Is Seidl's plan optimal for four electrons with a softened Coulomb repulsion?

On a continuous line, the unit cells from x = 0 to 13 have constant densities ρ = A 0.15, B 0.2, C 0.3, D 0.15, E 0.3, F 0.3, G 0.35, H 0.45, J 0.5, K 0.25, L 0.35, M 0.3, P 0.4. Pairs at distance d repel with w = 1/√(d² + 6.25). V is the least mean repulsion of any plan, a joint distribution of the 4 positions with density ρ.

Bounds on V are rounded outwards (lower ones down, upper ones up), and percentages come from the printed numbers. Numbers after “at least” are rounded down, and those after “within” up, as is the constant κ.

With ∫xρ = 29.05 and ∫x²ρ ≈ 259.23, the mean d² of a pair is at most (2/3)(259.23 − 843.9/4) ≈ 32.2, which would need a fixed centre of mass. As w is falling and convex in d², V ≥ 0.967.

The running totals of ρ are 0.15, 0.35, 0.65, 0.8, 1.1, 1.4, 1.75, 2.2, 2.7, 2.95, 3.3, 3.6, 4. Seidl's plan puts particles where they reach t, t + 1, t + 2 and t + 3, for t uniform in (0, 1), moving linearly through
t | positions | repulsion, at the unrounded positions
0 | 0, 4.67, 7.56, 10.14 | 1.116
0.1 | 0.67, 5, 7.78, 10.43 | 1.141
0.15 | 1, 5.17, 7.89, 10.57 | 1.155
0.2 | 1.25, 5.33, 8, 10.71 | 1.163
0.3 | 1.75, 5.67, 8.2, 11 | 1.181
0.35 | 2, 5.83, 8.3, 11.17 | 1.189
0.4 | 2.17, 6, 8.4, 11.33 | 1.190
0.6 | 2.83, 6.57, 8.8, 12 | 1.194
0.65 | 3, 6.71, 8.9, 12.13 | 1.199
0.7 | 3.33, 6.86, 9, 12.25 | 1.217
0.75 | 3.67, 7, 9.2, 12.38 | 1.232
0.8 | 4, 7.11, 9.4, 12.5 | 1.246
0.95 | 4.5, 7.44, 10, 12.88 | 1.248
1 | 4.67, 7.56, 10.14, 13 | 1.251
Integrating over t gives V ≤ 1.19545. The plan would be optimal if w were convex in d, but w is concave below d ≈ 1.77. The tangent at d = 3.19 stays under w down to 0, and using it on that stretch makes w convex and gives V ≥ 1.19104. The two differ because neighbours come within 2.15.

A plan on cell centres becomes a continuous one, with the same distances, when all particles slide together across their cells. This one gives V ≤ 1.2059:
probability | cells | d | repulsion, rounded
0.1 | AEHL | 4, 7, 10, 3, 6, 3 | 0.2120 + 0.1345 + 0.0970 + 0.2561 + 0.1538 + 0.2561 = 1.1095
0.05 | AFHL | 5, 7, 10, 2, 5, 3 | 0.1789 + 0.1345 + 0.0970 + 0.3123 + 0.1789 + 0.2561 = 1.1577
0.05 | BFHL | 4, 6, 9, 2, 5, 3 | 0.2120 + 0.1538 + 0.1071 + 0.3123 + 0.1789 + 0.2561 = 1.2202
0.1 | BFJL | 4, 7, 9, 3, 5, 2 | 0.2120 + 0.1345 + 0.1071 + 0.2561 + 0.1789 + 0.3123 = 1.2009
0.05 | BFJM | 4, 7, 10, 3, 6, 3 | 0.2120 + 0.1345 + 0.0970 + 0.2561 + 0.1538 + 0.2561 = 1.1095
0.05 | CFJM | 3, 6, 9, 3, 6, 3 | 0.2561 + 0.1538 + 0.1071 + 0.2561 + 0.1538 + 0.2561 = 1.1830
0.2 | CGJM | 4, 6, 9, 2, 5, 3 | 0.2120 + 0.1538 + 0.1071 + 0.3123 + 0.1789 + 0.2561 = 1.2202
0.05 | CGJP | 4, 6, 10, 2, 6, 4 | 0.2120 + 0.1538 + 0.0970 + 0.3123 + 0.1538 + 0.2120 = 1.1409
0.05 | DGJP | 3, 5, 9, 2, 6, 4 | 0.2561 + 0.1789 + 0.1071 + 0.3123 + 0.1538 + 0.2120 = 1.2202
0.05 | DGKP | 3, 6, 9, 3, 6, 3 | 0.2561 + 0.1538 + 0.1071 + 0.2561 + 0.1538 + 0.2561 = 1.1830
0.05 | DHKP | 4, 6, 9, 2, 5, 3 | 0.2120 + 0.1538 + 0.1071 + 0.3123 + 0.1789 + 0.2561 = 1.2202
0.15 | EHKP | 3, 5, 8, 2, 5, 3 | 0.2561 + 0.1789 + 0.1193 + 0.3123 + 0.1789 + 0.2561 = 1.3016
0.05 | EHLP | 3, 6, 8, 3, 5, 2 | 0.2561 + 0.1538 + 0.1193 + 0.2561 + 0.1789 + 0.3123 = 1.2765

For a lower bound, take any plan and round each coordinate up or down at random, independently and without bias, to a mesh of spacing h. That adds a variance of h²/6 on average, so if w″ ≤ κ the repulsion rises by at most κh²/6 for each pair, or κh² in all. Here w″ peaks at d² = 9.375, and κ = 0.013 suffices. Whatever the plan, each cell's weight goes equally to its ends, giving node occupations m. So for any potential u on the nodes, the rounded plan costs at least the mesh bound, Σmu + min(repulsion − Σu), minimized over all their configurations. For h = 1, with an optimal u rounded:
x = 0, 1, 2, 3, 4, 5, 6, 7, 8, 9, 10, 11, 12, 13: m = 0.075, 0.175, 0.25, 0.225, 0.225, 0.3, 0.325, 0.4, 0.475, 0.375, 0.3, 0.325, 0.35, 0.2; u = 0, 0.0584, 0.1209, 0.1943, 0.2756, 0.3692, 0.4174, 0.4546, 0.4797, 0.4604, 0.4231, 0.3318, 0.2404, 0.1591
Rounded down, Σmu is 1.32566 and the minimum is −0.12961, with particles at 2, 6, 9 and 11.

Finer meshes, with upper bounds from sliding plans across cells of side h (the best of which stands for V in gap/V), give
h | nodes | mesh bound | κh², rounded up | V ≥ | V ≤ | gap/V | time
1 | 14 | 1.1960 | 0.0130 | 1.1830 | 1.2059 | 1.9% | 0.02 s
1/2 | 27 | 1.1959 | 0.0033 | 1.1926 | 1.1979 | 0.44% | 0.05 s
1/4 | 53 | 1.19548 | 0.00082 | 1.19466 | 1.19612 | 0.12% | 0.3 s
1/8 | 105 | 1.19545 | 0.00021 | 1.19524 | 1.19560 | 0.030% | 2 s

The best of these bounds are 1.19524 ≤ V ≤ 1.19545, so Seidl's plan is within 0.018%, but not proved optimal. Changing the range in w = 1/√(d² + s), and taking the better of the mesh h = 1/8 and the bounds from Seidl's plan:
s | V ≥ | V ≤ | Seidl's plan | which is
1 | 1.4193 | 1.4194 | 1.4194 | optimal, as the tangent at d = 1.28 leaves w unchanged at all its distances
2.25 | 1.3511 | 1.3512 | 1.3512 | optimal, as the tangent at d = 1.91 leaves w unchanged at all its distances
16 | 0.98217 | 0.98229 | 0.98423 | too high by at least 0.19%
56.25 | 0.66231 | 0.66235 | 0.66634 | too high by at least 0.60%